Ising wheel of seven spins with a uniform cavity mode

With Pauli matrices X, Y, Z, and no cut-off on the quanta, whose energy is the unit,
H = h + a†a + gV(a + a†), g = 0.2,
h = X₁ + X₂ + X₃ + X₄ + X₅ + X₆ + X₇ − 0.25(Z₁Z₂ + Z₁Z₃ + Z₁Z₄ + Z₁Z₅ + Z₁Z₆ + Z₁Z₇ + Z₂Z₃ + Z₂Z₇ + Z₃Z₄ + Z₄Z₅ + Z₅Z₆ + Z₆Z₇),
V = Z₁ + Z₂ + Z₃ + Z₄ + Z₅ + Z₆ + Z₇.
Enclose the lowest energy E.

Bounds are rounded outwards (lower ones down, upper ones up). Gaps come from the printed numbers.

h has the lowest level −7.238. With |A|² = A†A, dropping |a + gV|² leaves h − 0.04V² ≥ −7.905, where
V² = 7 + 2(Z₁Z₂ + Z₁Z₃ + Z₁Z₄ + Z₁Z₅ + Z₁Z₆ + Z₁Z₇ + Z₂Z₃ + Z₂Z₄ + Z₂Z₅ + Z₂Z₆ + Z₂Z₇ + Z₃Z₄ + Z₃Z₅ + Z₃Z₆ + Z₃Z₇ + Z₄Z₅ + Z₄Z₆ + Z₄Z₇ + Z₅Z₆ + Z₅Z₇ + Z₆Z₇).
The bound ignores the commutators
C = [h, V] = −2i(Y₁ + Y₂ + Y₃ + Y₄ + Y₅ + Y₆ + Y₇),
D = [V, C] = −4(X₁ + X₂ + X₃ + X₄ + X₅ + X₆ + X₇),
C†C = 28 + 8(Y₁Y₂ + Y₁Y₃ + Y₁Y₄ + Y₁Y₅ + Y₁Y₆ + Y₁Y₇ + Y₂Y₃ + Y₂Y₄ + Y₂Y₅ + Y₂Y₆ + Y₂Y₇ + Y₃Y₄ + Y₃Y₅ + Y₃Y₆ + Y₃Y₇ + Y₄Y₅ + Y₄Y₆ + Y₄Y₇ + Y₅Y₆ + Y₅Y₇ + Y₆Y₇).

Eigenstates have ⟨[H, Va]⟩ = ⟨(C − V)a − gV²⟩ = 0. Adding cg times this and its adjoint turns the square into |a + g(1 − c)V − gcC|², and leaves h − g²[(1 + c²)V² − c(1 − c)D + c²C†C]. Its lowest level, a lower bound on E for any c, is at least −7.833 at c = 0.1, −7.814 at 0.15, −7.807 at 0.2, −7.811 at 0.25 and −7.827 at 0.3 (near the best of eleven values tried, 50 ms in all). For c = 0.2 the operator is
h − 0.0416V² + 0.0064D − 0.0016C†C = −0.336 + 0.9744(X₁ + X₂ + X₃ + X₄ + X₅ + X₆ + X₇) − 0.0128(Y₁Y₂ + Y₁Y₃ + Y₁Y₄ + Y₁Y₅ + Y₁Y₆ + Y₁Y₇ + Y₂Y₃ + Y₂Y₄ + Y₂Y₅ + Y₂Y₆ + Y₂Y₇ + Y₃Y₄ + Y₃Y₅ + Y₃Y₆ + Y₃Y₇ + Y₄Y₅ + Y₄Y₆ + Y₄Y₇ + Y₅Y₆ + Y₅Y₇ + Y₆Y₇) − 0.3332(Z₁Z₂ + Z₁Z₃ + Z₁Z₄ + Z₁Z₅ + Z₁Z₆ + Z₁Z₇ + Z₂Z₃ + Z₂Z₇ + Z₃Z₄ + Z₄Z₅ + Z₅Z₆ + Z₆Z₇) − 0.0832(Z₂Z₄ + Z₂Z₅ + Z₂Z₆ + Z₃Z₅ + Z₃Z₆ + Z₃Z₇ + Z₄Z₆ + Z₄Z₇ + Z₅Z₇).

The adiabatic bound works with the coordinate q = (a + a†)/2 instead. The zero-point energy of an oscillator of frequency κ gives a†a ≥ (1 − κ²)q² − (1 − κ)/2, and what is left can be minimized at each q. The lowest level of h + 0.4qV is concave in q, so it lies above its chords, and its slope is at most 2.8 in size. At q = 0, ±0.2, …, ±1.6 it is at least −7.238, −7.314, −7.514, −7.796, −8.13, −8.5, −8.897, −9.314, −9.747. With κ = 0.25 the worst piece is −6.515 − 1.985q + 0.9375q² − 0.375, at q ≈ 1.059, so E ≥ −7.941. A finer and wider grid gives −7.939 at κ = 0.25, and a coherent state at q = 0.95 gives E ≤ −7.501.

Ritz gives −7.483 with 1 quantum, −7.582 with 2, −7.6458 with 4 and −7.653778 with 8. From below, E ≥ x if every 128×128 pivot Fₙ = h + n − x − (n + 1)g²VFₙ₊₁⁻¹V is positive, where a completed square shows Fₙ ≥ n/2 for large n. With that and Ritz at 20 quanta, E is in [−7.6537946, −7.6537945] (0.5 s). Relative to the shift from h's level (≈ 0.416) the gaps are 60% (square), 37% (commutator) and 69% (adiabatic).

uncertified means | h | V² | D | C†C
lowest level at c = 0 | −7.04 | 21.55 | 23.61 | 9.37
at c = 0.2 | −6.99 | 22.87 | 23.01 | 9.55
Ritz state, with ⟨a†a⟩ ≈ 0.57 | −6.83 | 22.73 | 22.42 | 18.46

As g varies, with the lower bounds on the left:
g | square | commutator (c) | adiabatic (κ) | E | coherent state
0.05 | −7.271 | −7.262 (0.25) | −7.270 (0.94) | [−7.254, −7.253] | −7.237
0.1 | −7.374 | −7.342 (0.25) | −7.370 (0.75) | [−7.307, −7.306] | −7.237
0.15 | −7.569 | −7.502 (0.25) | −7.567 (0.5) | [−7.418, −7.417] | −7.242
0.2 | −7.905 | −7.807 (0.2) | −7.939 (0.25) | [−7.654, −7.653] | −7.501
0.3 | −9.340 | −9.256 (0.1) | −9.568 (0.05) | [−9.121, −9.120] | −9.082
0.4 | −12.131 | −12.079 (0.05) | −12.470 (0.05) | [−11.996, −11.995] | −11.974